Random isotopes in a harmonic fcc lattice: the zero-point energy

Atoms of mass 1 (A) and 3 (B) on an infinite fcc lattice with A atoms at the corners of cubes and B atoms on their faces move in three dimensions. A spring along the unit vector d costs ½K(d·(x_i − x_j))², with K = 1 to first neighbours (6 springs per atom). Independently, with probability 3/4, each A atom has its mass multiplied by 1/4.
Bound the quantum ground-state energy per atom, e, with ħ = 1.

Bounds and ranges, including those in percent, are rounded outwards (lower ends down, upper ends up). Gaps and other percentages come from the printed bounds.

Let ξ = 1 or 4 be the factor on an A atom's inverse mass, so that ξ_k = ⟨ξᵏ⟩ = 13/4, 49/4, 193/4, 769/4. With D the force-constant matrix in mass-weighted coordinates, e = ½ tr √D per atom. This is 1.978274 to 1.978946 if every ξ = 1, and 2.719534 to 2.720775 if every ξ = 4. It is jointly concave in the ξ's and, as a trace norm, jointly convex in their square roots. By Jensen's inequality, the uniform crystal with ξ = 13/4 gives e ≤ 2.57390, and that with ξ = 49/16 = ⟨√ξ⟩² gives e ≥ 2.53348. With Φ the force constants, D has the spectrum of D′ = √Φ M⁻¹ √Φ, which is linear in the ξ's. Raising one ξ lowers D′^(−1/2), and with it the slope of e in any other, so e is also concave in the probability. Two pure domains thus give e ≥ 1/4 × 1.978274 + 3/4 × 2.719534 ≥ 2.53421.

At most μ₀ = 3 modes per atom can have ω > 0. The moments μ_k = tr Dᵏ per atom are sums over closed walks on the atoms. Staying has the matrix weight Σ K ddᵀ/m, and stepping along a spring −K ddᵀ/m. Using one A atom j times brings a factor ξ_j:
μ₁ = 3 + 3ξ₁ = 51/4
μ₂ = 14/3 + 2ξ₁ + 12ξ₂ = 949/6
μ₃ = 145/18 + (9/2)ξ₁ + 12ξ₂ + 48ξ₃ = 178969/72
μ₄ = 134/9 + (91/9)ξ₁ + (80/3)ξ₂ + (2/3)ξ₁² + 64ξ₃ + 192ξ₄ = 969155/24

Now 2e sums ω over the modes, and μ_k sums ω²ᵏ. By Hölder's inequality, e ≤ ½√(μ₀μ₁) ≤ 3.0924 and e ≥ ½√(μ₁³/μ₂) ≥ 1.8099. Polynomials that are nonnegative for ω ≥ 0 and have no odd power beyond ω, summed over the modes, do better:
(ω − 1)²(ω − 4)²(ω² + 10ω + 29) = ω⁶ − 38ω⁴ + 573ω² − 1000ω + 464 ≥ 0, so 2000e ≤ 464μ₀ + 573μ₁ − 38μ₂ + μ₃, or e ≤ 2.5866.
ω(ω − 1.5)²(ω − 4)²(580ω³ + 6380ω² + 23929ω + 31944) = 580ω⁸ − 21746ω⁶ + 259416.25ω⁴ − 1246860ω² + 1149984ω ≥ 0, so 2299968e ≥ 1246860μ₁ − 259416.25μ₂ + 21746μ₃ − 580μ₄, or e ≥ 2.3908.

Such polynomials with n double roots need the moments up to μ_2n, and the best roots are Gauss nodes. The moments are exact, from an expansion in the fluctuations of ξ with the listed number of terms.
n | μ_2n/μ_(2n−1) | terms | e ≥ | e ≤ | gap/upper bound | seconds from n − 1 to n
2 | 16.2 | 4848 | 2.401 | 2.578 | 6.9% | 0.01
3 | 16.4 | 27432 | 2.492 | 2.546 | 2.1% | 0.05
4 | 16.4 | 126444 | 2.508 | 2.542 | 1.3% | 0.3
5 | 16.4 | 546420 | 2.5273 | 2.5372 | 0.39% | 1
6 | 16.4 | 2292876 | 2.52907 | 2.53606 | 0.28% | 8
The moments haven't caught up with the lower bound from uniform crystals, and 2.53421 ≤ e ≤ 2.53606.

The random mixture lies at most 0.073% above two pure domains. At other probabilities, with n = 5 or the domains for the lower bound:
probability | μ₁ | μ₂ | e ≥ | e ≤ | excess over domains
0.1 | 6.9 | 559/15 | 2.05240 (domains) | 2.05529 | at most 0.15%
0.25 | 8.25 | 391/6 | 2.16358 (domains) | 2.16654 | at most 0.14%
0.5 | 10.5 | 335/3 | 2.34890 (domains) | 2.35185 | at most 0.13%
0.9 | 14.1 | 2791/15 | 2.64540 (domains) | 2.64837 | at most 0.12%